Certifying the spin gap of a C₁₁H₁₁ radical with one square in the Pariser–Parr–Pople model

The molecule is C₁₁H₁₁, with the SMILES [CH2]C(=C)C(=C)C(=C)C1=CC=C1. Its 11 carbons, numbered in that order, have one π orbital each, and the 11 bonds are 1–2–3, 4–5, 6–7, 8–9–10–11, 2–4, 4–6, 6–8 and 8–11. The Hamiltonian is H = −t Σ hᵢⱼ + U Σ nᵢ↑nᵢ↓ + Σ Vᵢⱼ(nᵢ − 1)(nⱼ − 1), where hᵢⱼ = Σσ (c†ᵢσ cⱼσ + h.c.) hops along a bond. Here t = 2.4 eV and U = 11.26 eV. The geometry is idealized as flat, with bonds of 1.4 Å, regular rings, radial bonds from the rings and 120° angles in the chains; 1–2–4–5, 2–4–6–8 and 4–6–8–9 are trans. The last sum has each pair of atoms once. At r Å apart, Vᵢⱼ is Ohno's form U/√(1 + (Ur/14.4)²) rounded to 0.01 eV, which at the shortest distances gives 7.59 eV at 1.40 Å, 6.11 eV at 1.98 Å and 5.25 eV at 2.425 Å.

For 11 π electrons in this finite lattice model, E(S) is the lowest energy with total spin S. Which spin lies lowest, and by how much?

Bounds are rounded outwards (lower ones down, upper ones up). Gaps and ratios come from the rounded numbers.

The Hückel levels are ±5.567, ±4.598, ±2.998, ±1.498 and 0 (three times) eV, so 11 free electrons leave an open shell, with three in the three orbitals at 0 eV. That level is spanned by |1⟩ − |3⟩, |7⟩ − |8⟩ + |10⟩ and |9⟩ − |11⟩. Atoms 1, 3, 4, 7, 8 and 10 form one sublattice, against five in the other, so Ovchinnikov's rule suggests S = 1/2. The table has the first four of the six possible spins.

S | multiplets | free electrons | E(S) ≤ (Lanczos vector)
1/2 | 104,544 | −29.32 | −21.143
3/2 | 81,675 | −29.32 | −20.852
5/2 | 24,200 | −26.33 | −18.785
7/2 | 2,904 | −20.33 | −14.396

The trial states suggest Δ = E(3/2) − E(1/2) ≈ 0.291 eV, but a positive lower bound on Δ needs a lower bound on E(3/2) above −21.143 eV. We minimize ⟨H⟩ over moments for which ⟨A†B⟩ is a positive semidefinite matrix, and verify the dual solution in interval arithmetic. The sector enters as ⟨A†Z⟩ = 0 for Z = Σnᵢ − 11 and the total Sᶻ − S and S⁺, which annihilate a multiplet's top state. Moments are averaged over particle–hole conjugation. Rung 0 draws A and B from 1, cᵢσ, nᵢ, nᵢ↑nᵢ↓, cᵢ↑cᵢ↓ and the spins Sᵢ, and each later rung adds a family, all together with adjoints, spin-rotated images and i ↔ j.

rung | added | moments | seconds | E(1/2) ≥ | E(3/2) ≥ | Δ ≥ | Δ ≤
0 | – | 462 and 462 | 0.5 | −29.321 | −29.321 | −8.178 | 8.469
1 | nᵢ↓cᵢ↑ on the 11 atoms | 627 and 627 | 0.8 | −25.276 | −24.656 | −3.513 | 4.424
2 | c†ᵢσ cⱼσ′ and cᵢσ cⱼσ′ on the 11 bonds | 1533 and 1533 | 7.6 | −22.915 | −22.087 | −0.944 | 2.063
3 | Sᶻᵢcⱼ↑ + S⁻ᵢcⱼ↓ on the 11 bonds | 2089 and 2089 | 14 | −21.974 | −21.565 | −0.422 | 1.122
4 | nᵢcⱼ↑ on the 11 bonds | 2978 and 2978 | 40 | −21.744 | −21.338 | −0.195 | 0.892
5 | c†ⱼ↓cᵢ↑cᵢ↓ on the 11 bonds | 4185 and 4185 | 87 | −21.684 | −21.255 | −0.112 | 0.832

No rung proves Δ > 0: the last leaves 0.403 eV between the bounds on E(3/2), which is 1.4 times the expected gap. The differences of each rung's two lower bounds, 0.620, 0.828, 0.409, 0.406 and 0.429 eV from rung 1 on, are only estimates. At rung 3, a rotation-invariant mixture with only ⟨S²⟩ ≥ 15/4 has 997 moments and gives E(3/2) ≥ −21.998 eV, a loss of 0.433 eV. Keeping Sᶻ = 3/2 but dropping the condition on S⁺ gives −21.566 eV, a loss of 0.001 eV.

Some uncertified moments at rung 5, beside the trial states', are:

moment | S = 1/2, optimum | S = 1/2, trial | S = 3/2, optimum | S = 3/2, trial
⟨Sᶻ₁⟩ | 0.230 | 0.291 | 0.285 | 0.294
⟨Sᶻ₂⟩ | −0.048 | −0.069 | −0.061 | −0.071
⟨Sᶻ₃⟩ | 0.230 | 0.287 | 0.288 | 0.290
⟨Sᶻ₄⟩ | 0.014 | 0.020 | 0.028 | 0.034
⟨Sᶻ₅⟩ | −0.018 | −0.035 | 0.006 | −0.060
⟨Sᶻ₆⟩ | −0.006 | −0.007 | −0.034 | −0.056
⟨Sᶻ₇⟩ | 0.025 | 0.015 | 0.213 | 0.202
⟨Sᶻ₈⟩ | 0.014 | 0.011 | 0.163 | 0.196
⟨h₁₂⟩ | 1.234 | 1.241 | 1.229 | 1.240
⟨h₂₃⟩ | 1.236 | 1.251 | 1.226 | 1.251
⟨h₂₄⟩ | 0.694 | 0.630 | 0.701 | 0.633
⟨h₄₅⟩ | 1.588 | 1.640 | 1.527 | 1.635
⟨h₄₆⟩ | 0.727 | 0.657 | 0.765 | 0.663
⟨h₆₇⟩ | 1.391 | 1.481 | 1.325 | 1.421
⟨h₆₈⟩ | 0.964 | 0.880 | 0.980 | 0.939
⟨h₈₉⟩ | 0.853 | 0.844 | 0.828 | 0.809
electrons per orbital at −2.998 | 1.923 | 1.916 | 1.923 | 1.921
electrons per orbital at −1.498 | 1.859 | 1.856 | 1.795 | 1.854
electrons per orbital at 0.000 | 1.000 | 1.000 | 1.000 | 1.000
electrons per orbital at 1.498 | 0.141 | 0.144 | 0.205 | 0.146
electrons per orbital at 2.998 | 0.077 | 0.084 | 0.077 | 0.079

For the plain Hubbard model on the same graph, in units of t, the first rungs give these lower bounds on Δ.

model | E(1/2) ≤ | E(3/2) ≤ | difference | rung 1 | rung 2 | rung 3
Hubbard, U = 1t | −10.036 | −10.000 | 0.036 | −0.106 | −0.100 | −0.015
Hubbard, U = 2t | −8.294 | −8.185 | 0.109 | −0.316 | −0.284 | −0.031
Hubbard, U = 4t | −5.872 | −5.638 | 0.234 | −0.596 | −0.508 | −0.050